Gap at charge neutrality of a Dirac cone in an oblique superlattice with plane group p1

In the infinite plane, H = σ·p + U + mσz with p = −i∇ and

U = 0.1 C₁
m = 0.2 + 0.2 C₂ + 0.1 C₃
C₁ = cos x
C₂ = cos y
C₃ = sin(x − y)

The coordinates are the phases of the reciprocal basis vectors b₁ and b₂, the second anticlockwise of the first, and energies are in units of ħ|b₁| times the cone's velocity. Reciprocal vectors G = (h, j) have integer entries, and |G|² = h² + 0.5hj + 1.25j². Number the bands in order as …, −1, 1, …, continuing from the bare cones. Bound Δ = min E₁(k) − max E₋₁(k). Γ is the point k = 0.

Bounds, including those on ‖W‖ and |k| below, are rounded outwards (lower ones down, upper ones up). Percentages and bounds on Δ come from the printed numbers.

Subdivision bounds the two entries of W = U + mσz: −0.16 ≤ 0.2 + 0.1 C₁ + 0.2 C₂ + 0.1 C₃ ≤ 0.56 and −0.56 ≤ −0.2 + 0.1 C₁ − 0.2 C₂ − 0.1 C₃ ≤ 0.16. So ‖W‖ ≤ 0.56.

H has no lowest level, so a truncated matrix A gives no bound by itself. In the window |E| < 0.71, and for |k| ≤ 0.679, an omitted wave keeps a margin d = |G| − 0.679 − 0.56 − 0.71. If every d is positive, the omitted block of H − E has an inverse between ±1/d, even while W is being switched on. So by the Schur complement, with N states kept, bands −1 and 1 lie between levels N/2 and N/2 + 1 of A − R and the same levels of A + R, where R = Σ W|p⟩⟨p|W/d over the omitted states. A bound counts only if it falls inside the window. Where a coarse search puts the edges:

states | least d | E₋₁ at (0, 0), in A | certified | E₁ at (0, 0), in A | certified
18 | (√4 − 0.679) − 1.27 ≈ 0.05 | −0.1907 | [−0.1922, −0.1892] | 0.1907 | [0.1892, 0.1922]
46 | (√8.75 − 0.679) − 1.27 ≈ 1.01 | −0.19080 | [−0.19080, −0.19079] | 0.19080 | [0.19079, 0.19080]

In A, E₋₁ is too high with 18 states, and E₁ is too low with 18 states. The zone is a polygon with corners (23/38, −8/19), (15/38, 8/19), (15/38, −11/19), (−15/38, 11/19), (−15/38, −8/19) and (−23/38, 8/19).

k | bare cones | E₋₁ | E₁
(0, 0) | 0, 0 | [−0.191, −0.190] | [0.190, 0.191]
(1/2, 0) | −0.50, 0.50 | [−0.516, −0.515] | [0.515, 0.516]
(0, 1/2) | −0.56, 0.56 | [−0.492, −0.491] | [0.491, 0.492]
(1/2, −1/2) | −0.66, 0.66 | [−0.614, −0.612] | [0.612, 0.614]
(23/38, −8/19) | −0.68, 0.68 | [−0.605, −0.603] | [0.603, 0.605]
(15/38, 8/19) | −0.68, 0.68 | [−0.605, −0.604] | [0.604, 0.605]

A is affine in k. On a triangle, the top Ritz value of A + R in the centre's states up to band −1 is convex, and so greatest at a corner. Six triangles give E₋₁ ≤ −0.074:

corners | top Ritz value there
(0, 0), (−15/38, −8/19), (−23/38, 8/19) | −0.094, −0.467, −0.469
(0, 0), (−15/38, 11/19), (−23/38, 8/19) | −0.074, −0.581, −0.582
(23/38, −8/19), (−15/38, −8/19), (0, 0) | −0.453, −0.403, −0.102
(23/38, −8/19), (−15/38, 11/19), (0, 0) | −0.235, −0.199, −0.169
(23/38, −8/19), (15/38, −11/19), (−15/38, −8/19) | −0.513, −0.583, −0.309
(23/38, −8/19), (15/38, 8/19), (−15/38, 11/19) | −0.177, −0.555, −0.218

For E₁, add to A − R a large multiple of the projector on the centre's states up to band −1. By its rank, the least eigenvalue is still at most the level that bounds E₁. That is concave, and so least at a corner. Six triangles give E₁ ≥ 0.074:

corners | least eigenvalue there
(0, 0), (−15/38, −8/19), (−23/38, 8/19) | 0.094, 0.464, 0.466
(0, 0), (−15/38, 11/19), (−23/38, 8/19) | 0.074, 0.580, 0.582
(23/38, −8/19), (−15/38, −8/19), (0, 0) | 0.449, 0.399, 0.101
(23/38, −8/19), (−15/38, 11/19), (0, 0) | 0.229, 0.193, 0.169
(23/38, −8/19), (15/38, −11/19), (−15/38, −8/19) | 0.511, 0.583, 0.304
(23/38, −8/19), (15/38, 8/19), (−15/38, 11/19) | 0.170, 0.554, 0.212

Conversely, E₋₁ ≥ −0.19080 at Γ and E₁ ≤ 0.19080 there too, so Δ ≤ 0.38160. The slack is the distance to that, as a share of its size. Now bisect the worst cell repeatedly, each half keeping its parent's bound if that is better.

triangles | max E₋₁ ≤ | min E₁ ≥ | Δ ≥ | slack | time
6 + 6 | −0.074 | 0.074 | 0.148 | 61% | 45 ms
24 + 24 | −0.157 | 0.157 | 0.314 | 18% | 0.3 s
100 + 100 | −0.19035 | 0.19035 | 0.38070 | 0.24% | 1.2 s

So 0.38070 ≤ Δ ≤ 0.38160. Discarding the cells whose bounds rule them out puts the maximum within 0.026 of Γ and the minimum within 0.026 of Γ, up to symmetry.